Order of two Bloch levels at k = (0, 0, 1/2) in a monoclinic lattice with space group P2₁/m

A particle in the infinite continuum has H = −∇² + V, with

V = 0.1 C₁ − 0.1 C₂ + 0.2 C₃
C₁ = cos x
C₂ = cos z
C₃ = sin y sin z

The coordinates are the phases bᵢ·r of the cell's reciprocal basis, so ∇² = ∂x² + 0.5∂x∂z + 0.75∂y² + 2∂z², with energies in units of ħ²b₁²/2m. Reciprocal vectors G = (h, j, l) have integer entries, and |G|² = h² + 0.5hl + 0.75j² + 2l².

At Bloch vector k = (0, 0, 1/2), sector A is even under (x, y, z) → (x, −y + π, z), and odd under (−x, −y, −z). Sector B is even under (x, −y + π, z) and (−x, −y, −z). Bound their lowest levels, E_A and E_B, and Δ = E_B − E_A.

Bounds are rounded outwards (lower ones down, upper ones up). Percentages, and bounds on Δ for this V, come from the printed numbers.

Term by term V ≥ −(0.1×1 + 0.1×1 + 0.2×1) = −0.4, and subdividing the cell proves V ≥ v = −0.324.

Sector A has symmetrized waves of kinetic energy 0.5, 1.25, 1.25, …, of which ten are needed.

function | kinetic energy t | mean square
f₁ = sin(z/2) | 0.5 | 1/2
f₂ = sin(x − z/2) | 1.25 | 1/2
f₃ = sin y cos(z/2) | 1.25 | 1/4
f₄ = sin(x + z/2) | 1.75 | 1/2
f₅ = cos(x − z/2) sin y | 2 | 1/4
f₆ = cos(x + z/2) sin y | 2.5 | 1/4
f₇ = cos 2y sin(z/2) | 3.5 | 1/4
f₈ = sin(3z/2) | 4.5 | 1/2
f₉ = sin y cos(3z/2) | 5.25 | 1/4
f₁₀ = cos 2y sin(3z/2) | 7.5 | 1/4

C₁f₁ = −(1/2) f₂ + (1/2) f₄
C₂f₁ = −(1/2) f₁ + (1/2) f₈
C₃f₁ = (1/2) f₃ − (1/2) f₉
Vf₁ = 0.05 f₁ − 0.05 f₂ + 0.1 f₃ + 0.05 f₄ − 0.05 f₈ − 0.1 f₉
C₁f₃ = (1/2) f₅ + (1/2) f₆
C₂f₃ = (1/2) f₃ + (1/2) f₉
C₃f₃ = (1/4) f₁ − (1/4) f₇ + (1/4) f₈ − (1/4) f₁₀
Vf₃ = 0.05 f₁ − 0.05 f₃ + 0.05 f₅ + 0.05 f₆ − 0.05 f₇ + 0.05 f₈ − 0.05 f₉ − 0.05 f₁₀

So f₁ has energy θ = 0.5 + 0.05 = 0.55, and squared couplings (after normalization) w₂ = 0.05² = 0.0025, w₃ = 0.1²/2 = 0.005, w₄ = 0.05² = 0.0025, w₈ = 0.05² = 0.0025 and w₉ = 0.1²/2 = 0.005. Orthogonal to f₁ and f₃, H ≥ t + v ≥ 1.25 − 0.324 = 0.926. So E = 0.5314 is a lower bound if the Schur complement of H − E on f₁ and f₃ is nonnegative. Each other function lowers that by at most the product of its couplings over t + v − E, which leaves 1/2 × [[a, b], [b, c]], with
a = 0.0186 − 0.0025/0.3946 − 0.0025/0.8946 − 0.0025/3.6446 − 0.005/4.3946 ≥ 0.00764
c = 0.3343 − 0.00125/1.1446 − 0.00125/1.6446 − 0.00125/2.6446 − 0.0025/3.6446 − 0.00125/4.3946 − 0.00125/6.6446 ≥ 0.33081
|b| = |0.05 + 0.0025/3.6446 − 0.0025/4.3946| ≤ 0.05012
As a > 0 and ac ≥ b², E_A ≥ 0.5314. From above, f₁ + u f₃ has energy (0.55 + 0.1 u + 0.6 u²)/(1 + 0.5 u²), and u = −0.15 gives E_A ≤ 0.5424.

Sector B starts at t = 0.5, 1.25, 1.25, …, of which ten are needed.

function | t | mean square
g₁ = cos(z/2) | 0.5 | 1/2
g₂ = cos(x − z/2) | 1.25 | 1/2
g₃ = sin y sin(z/2) | 1.25 | 1/4
g₄ = cos(x + z/2) | 1.75 | 1/2
g₅ = sin(x − z/2) sin y | 2 | 1/4
g₆ = sin(x + z/2) sin y | 2.5 | 1/4
g₇ = cos 2y cos(z/2) | 3.5 | 1/4
g₈ = cos(3z/2) | 4.5 | 1/2
g₉ = sin y sin(3z/2) | 5.25 | 1/4
g₁₀ = cos 2y cos(3z/2) | 7.5 | 1/4

C₁g₁ = (1/2) g₂ + (1/2) g₄
C₂g₁ = (1/2) g₁ + (1/2) g₈
C₃g₁ = (1/2) g₃ + (1/2) g₉
Vg₁ = −0.05 g₁ + 0.05 g₂ + 0.1 g₃ + 0.05 g₄ − 0.05 g₈ + 0.1 g₉
C₁g₃ = −(1/2) g₅ + (1/2) g₆
C₂g₃ = −(1/2) g₃ + (1/2) g₉
C₃g₃ = (1/4) g₁ − (1/4) g₇ − (1/4) g₈ + (1/4) g₁₀
Vg₃ = 0.05 g₁ + 0.05 g₃ − 0.05 g₅ + 0.05 g₆ − 0.05 g₇ − 0.05 g₈ − 0.05 g₉ + 0.05 g₁₀

Here θ = 0.5 − 0.05 = 0.45, and w₂ = 0.05² = 0.0025, w₃ = 0.1²/2 = 0.005, w₄ = 0.05² = 0.0025, w₈ = 0.05² = 0.0025 and w₉ = 0.1²/2 = 0.005. Keeping g₁ and g₃, with E = 0.4348 below 1.25 − 0.324:
a = 0.0152 − 0.0025/0.4912 − 0.0025/0.9912 − 0.0025/3.7412 − 0.005/4.4912 ≥ 0.0058
c = 0.4326 − 0.00125/1.2412 − 0.00125/1.7412 − 0.00125/2.7412 − 0.0025/3.7412 − 0.00125/4.4912 − 0.00125/6.7412 ≥ 0.42928
|b| = |0.05 − 0.0025/3.7412 + 0.0025/4.4912| ≤ 0.04989
As a > 0 and ac ≥ b², E_B ≥ 0.4348. From above, g₁ + u g₃ has energy (0.45 + 0.1 u + 0.65 u²)/(1 + 0.5 u²), and u = −0.12 gives E_B ≤ 0.4442.

So far −0.1076 ≤ Δ ≤ −0.0872, which already puts B lower. Now let P project on a sector's n functions of least kinetic energy, listed above or not. Ritz's upper bound ignores the rest. Schur's lower bound keeps the couplings to them, but lowers V to −0.324 among them. Aronszajn's lowers W = V + 0.324 ≥ 0 to WP(PWP)⁻¹PW, and also bounds the second level, which Temple's inequality needs.

sector | n | Ritz (upper) | Schur | Aronszajn | Temple | (upper − best lower)/splitting | time
A | 1 | 0.550 | 0.526 | 0.527 | 0.503 | 23% | 4 ms
A | 3 | 0.5390 | 0.5345 | 0.5346 | 0.5239 | 4.5% | 5 ms
A | 7 | 0.5371 | 0.5351 | 0.5351 | 0.5256 | 2.0% | 4 ms
A | 16 | 0.5353256 | 0.5353174 | 0.5353174 | 0.5352465 | 0.0084% | 5 ms
A | 36 | 0.53531809 | 0.53531779 | 0.53531779 | 0.53531269 | 0.00031% | 7 ms
B | 1 | 0.450 | 0.430 | 0.431 | 0.413 | 19% | 4 ms
B | 3 | 0.4411 | 0.4364 | 0.4365 | 0.4279 | 4.7% | 4 ms
B | 7 | 0.4389 | 0.4371 | 0.4371 | 0.4294 | 1.8% | 4 ms
B | 16 | 0.4372475 | 0.4372414 | 0.4372414 | 0.4371981 | 0.0062% | 6 ms
B | 36 | 0.43724196 | 0.43724169 | 0.43724169 | 0.43723790 | 0.00028% | 7 ms

Hence −0.09807640 ≤ Δ ≤ −0.09807583, and B is lower. Among all the levels at this k (uncertified), E_A is band 2 and E_B is band 1.

First-order perturbation theory gives Δ = −0.1. Second order gives 0.55 − 0.0075/0.75 − 0.0025/1.25 − 0.0025/4 − 0.005/4.75 ≈ 0.53632 for A, which is provably too high, by about 1.0% of |Δ|. For B it gives 0.45 − 0.0075/0.75 − 0.0025/1.25 − 0.0025/4 − 0.005/4.75 ≈ 0.43632, which is provably too low, by about 0.94% of |Δ|.

With λV in place of V, second order predicts Δ ≈ −0.1 λ.

λ | predicted | certified Δ
−1 | 0.100 | [0.0980, 0.0981]
0.25 | −0.0250 | [−0.0250, −0.0249]
0.5 | −0.0500 | [−0.0498, −0.0497]
1 | −0.100 | [−0.0981, −0.0980]
2 | −0.200 | [−0.186, −0.185]
4 | −0.400 | [−0.299, −0.298]